Electrons at fillings 2/11, 2/7 and 3/7 of a Landau level that is 75% n = 1 and 25% n = 0, with Yukawa repulsion

Spin-polarized electrons on the infinite plane are confined to a Landau level that is 75% n = 1 and 25% n = 0, with ν particles per flux quantum. Lengths are in magnetic lengths ℓ, and energies in e²/ℓ. The pair potential is v(r) = exp(−0.15r)/r, with transform v̂(k) = 2π/√(k² + 0.0225). The level's form factor is F = 1 − (3/8)x, with x = k². We bound ε, the least interaction energy per particle less the uniform mean field, in this projected model.

Bounds are rounded outwards: lower ones and their terms down, and upper ones (the trial states' energies) up. Gaps and percentages come from the printed numbers.

The guiding centres Rⱼ have a structure factor s = ⟨|Σⱼ exp(ik·Rⱼ)|²⟩/N ≥ 0, averaged over angles and without the mean density's peak. Write x = k² and [f] = ∫s f exp(−x/2) dx. A particle has on average aₘ = 2ν − 2(−1)ᵐ + [Lₘ] ≥ 0 partners of relative angular momentum m, with Laguerre's Lₘ(x). The statistics make aₘ = 0 for even m. With U = (1 − (3/8)x)² v̂/(4π), ε = ε₀ + [U]/2, where ε₀ = −½∫U exp(−x/2) dx = −0.35611, rounded down. Since s ≥ 0, any W ≤ U has [W] ≤ [U]. A certificate is a W whose moment the constraints bound from below. Interval arithmetic proves each inequality for all x > 0.

Those are the pair constraints. For three-fermion operators O, ⟨O†O + OO†⟩ ≥ 0 gives matrix conditions on the same unknowns. T2 is for a pair with odd m and a hole with angular momentum j about it, up to some m + j. Its diagonal is aₘ/4 + [ψ] ≥ 1, where ψ = 2(i!/(i + l)!) xˡ Lᵢ⁽ˡ⁾(x)² exp(−x/2), i = min(m, j) and l = |m − j|. T1 is for three particles, up to some total angular momentum, and starts with 3a₁ + a₃ ≥ 16 − 16/(3ν).

ν = 2/11.
W = 0.215L₀ + 0.106L₁ + 0.085L₂ + 0.018L₃ = 0.424 − 0.33x + 0.139x²/2 − 0.018x³/6 ≤ U

x | 0.5 | 1 | 1.7 | 4 | 7.5 | 10 | 15
U | 0.4566 | 0.1932 | 0.0501 | 0.0623 | 0.5989 | 1.194 | 2.759
W | 0.2760 | 0.1605 | 0.0491 | 0.0240 | 0.5928 | 1.074 | 0.9865

So [W] = 0.352 − 0.848ν + 0.106a₁ + 0.018a₃, and ε ≥ −0.35611 + 0.09890 = −0.25721.

ν = 2/7.
W = 0.1955L₀ + 0.0891L₁ + 0.0809L₂ + 0.0171L₃ + 0.0037L₄ + 0.0006L₅ = 0.3869 − 0.32x + 0.1604x²/2 − 0.0379x³/6 + 0.0067x⁴/24 − 0.0006x⁵/120 ≤ U

x | 0.5 | 1 | 2.2 | 4 | 7.8 | 10 | 15 | 20.1
U | 0.4566 | 0.1932 | 0.0103 | 0.0623 | 0.6625 | 1.194 | 2.759 | 4.764
W | 0.2462 | 0.1411 | 0.0101 | 0.0522 | 0.6617 | 1.182 | 2.649 | 4.224

So [W] = 0.3466 − 0.7738ν + 0.0891a₁ + 0.0171a₃ + 0.0006a₅, and ε ≥ −0.35611 + 0.06275 = −0.29336.

ν = 3/7.
W = 0.1379L₀ + 0.0565L₁ + 0.0644L₂ + 0.0116L₃ = 0.2704 − 0.2201x + 0.0992x²/2 − 0.0116x³/6 ≤ U

x | 0.5 | 1 | 2 | 2.9 | 4 | 6.4 | 10 | 15
U | 0.4566 | 0.1932 | 0.0220 | 0.0022 | 0.0623 | 0.3867 | 1.194 | 2.759
W | 0.1725 | 0.0980 | 0.0131 | 0.0021 | 0.0599 | 0.3866 | 1.096 | 1.604

So [W] ≥ 0.07787 + 0.0217a₁ + 0.0116(3a₁ + a₃ − 32/9), and ε ≥ −0.35611 + 0.03893 = −0.31718.

Upper bounds come from Hartree–Fock states. Uniform occupation gives νε₀, and each density wave adds its direct energy less its exchange. Laughlin's 1/p state has aₘ = 0 for m < p, so its energy is at most the largest that the constraints then allow.

State | ν = 2/11 | ν = 2/7 | ν = 3/7
uniform occupation | −0.0647 | −0.1017 | −0.1526
stripes | −0.1890 (period 5.2) | −0.2290 (period 4.6) | −0.2628 (period 4.4)
triangular Wigner crystal | −0.2257 | −0.2590 | −0.2757
triangular crystal of 2-particle bubbles | −0.1381 | −0.2134 | −0.2654
Laughlin fluid | 0.0201 (1/5 with quasiholes) | 0.0665 (1/3 with quasiholes) | –
triangular crystal of 3-particle bubbles | – | −0.1580 | −0.2414
domains of Laughlin's 1/3 and 2/3 | – | – | 0.0255

Optimized lower bounds follow, first from the pair constraints up to a given m, and last with one group of them left out.

Constraints | ν = 2/11 | ν = 2/7 | ν = 3/7 | Time
s ≥ 0 alone | −0.3562 | −0.3562 | −0.3562 | –
m ≤ 1 | −0.3543 | −0.3562 | −0.3562 | 0.03 s
m ≤ 3 | −0.2559 | −0.2948 | −0.3263 | 0.04 s
m ≤ 5 | −0.2431 | −0.2930 | −0.3210 | 0.04 s
m ≤ 7 | −0.2404 | −0.2922 | −0.3209 | 0.05 s
m ≤ 11 | −0.2401 | −0.2919 | −0.3198 | 0.08 s
m ≤ 15 | −0.2400 | −0.2916 | −0.3198 | 0.1 s
m ≤ 19 | −0.2399 | −0.2915 | −0.3197 | 0.1 s
pairs and T1 to 15 | −0.2399 | −0.2915 | −0.3147 | 0.2 s
pairs and T2 to 4 | −0.2399 | −0.2915 | −0.3192 | 0.2 s
pairs and T2 to 10 | −0.2398 | −0.2844 | −0.3067 | 0.3 s
pairs and T1 to 15 and T2 to 16 | −0.2392 | −0.2817 | −0.3057 | 1.4 s
m ≤ 19 without the statistics' zeros | −0.2400 | −0.2925 | −0.3241 | –
m ≤ 19 without aₘ ≥ 0 | −0.3062 | −0.3125 | −0.3213 | –

With gaps relative to the best trial state's gain over uniform occupation:
At ν = 2/11, −0.2392 ≤ ε ≤ −0.2257 (8.4%); T1 and T2 close 4.9% of the gap that pairs leave.
At ν = 2/7, −0.2817 ≤ ε ≤ −0.2590 (14%); T1 and T2 close 30% of the gap that pairs leave.
At ν = 3/7, −0.3057 ≤ ε ≤ −0.2757 (24%); T1 and T2 close 32% of the gap that pairs leave.

The first amplitudes at the relaxations' optima are uncertified, and 0 means under 0.0005.

m | 1 | 3 | 5 | 7
pseudopotential Vₘ | 0.348 | 0.191 | 0.122 | 0.0899
ν = 2/11: aₘ with pair constraints | 0 | 0 | 0 | 0
with T1 and T2 | 0 | 0 | 0 | 0.58
in the best trial state | 0.01 | 0.09 | 0.46 | 1.09
ν = 2/7: aₘ with pair constraints | 0 | 0 | 2.73 | 3.58
with T1 and T2 | 0 | 0.54 | 2.57 | 1.17
in the best trial state | 0.13 | 0.89 | 1.81 | 1.74
ν = 3/7: aₘ with pair constraints | 0 | 2.89 | 3.65 | 0
with T1 and T2 | 0.31 | 2.67 | 2.25 | 1.33
in the best trial state | 0.74 | 2.22 | 2.08 | 1.27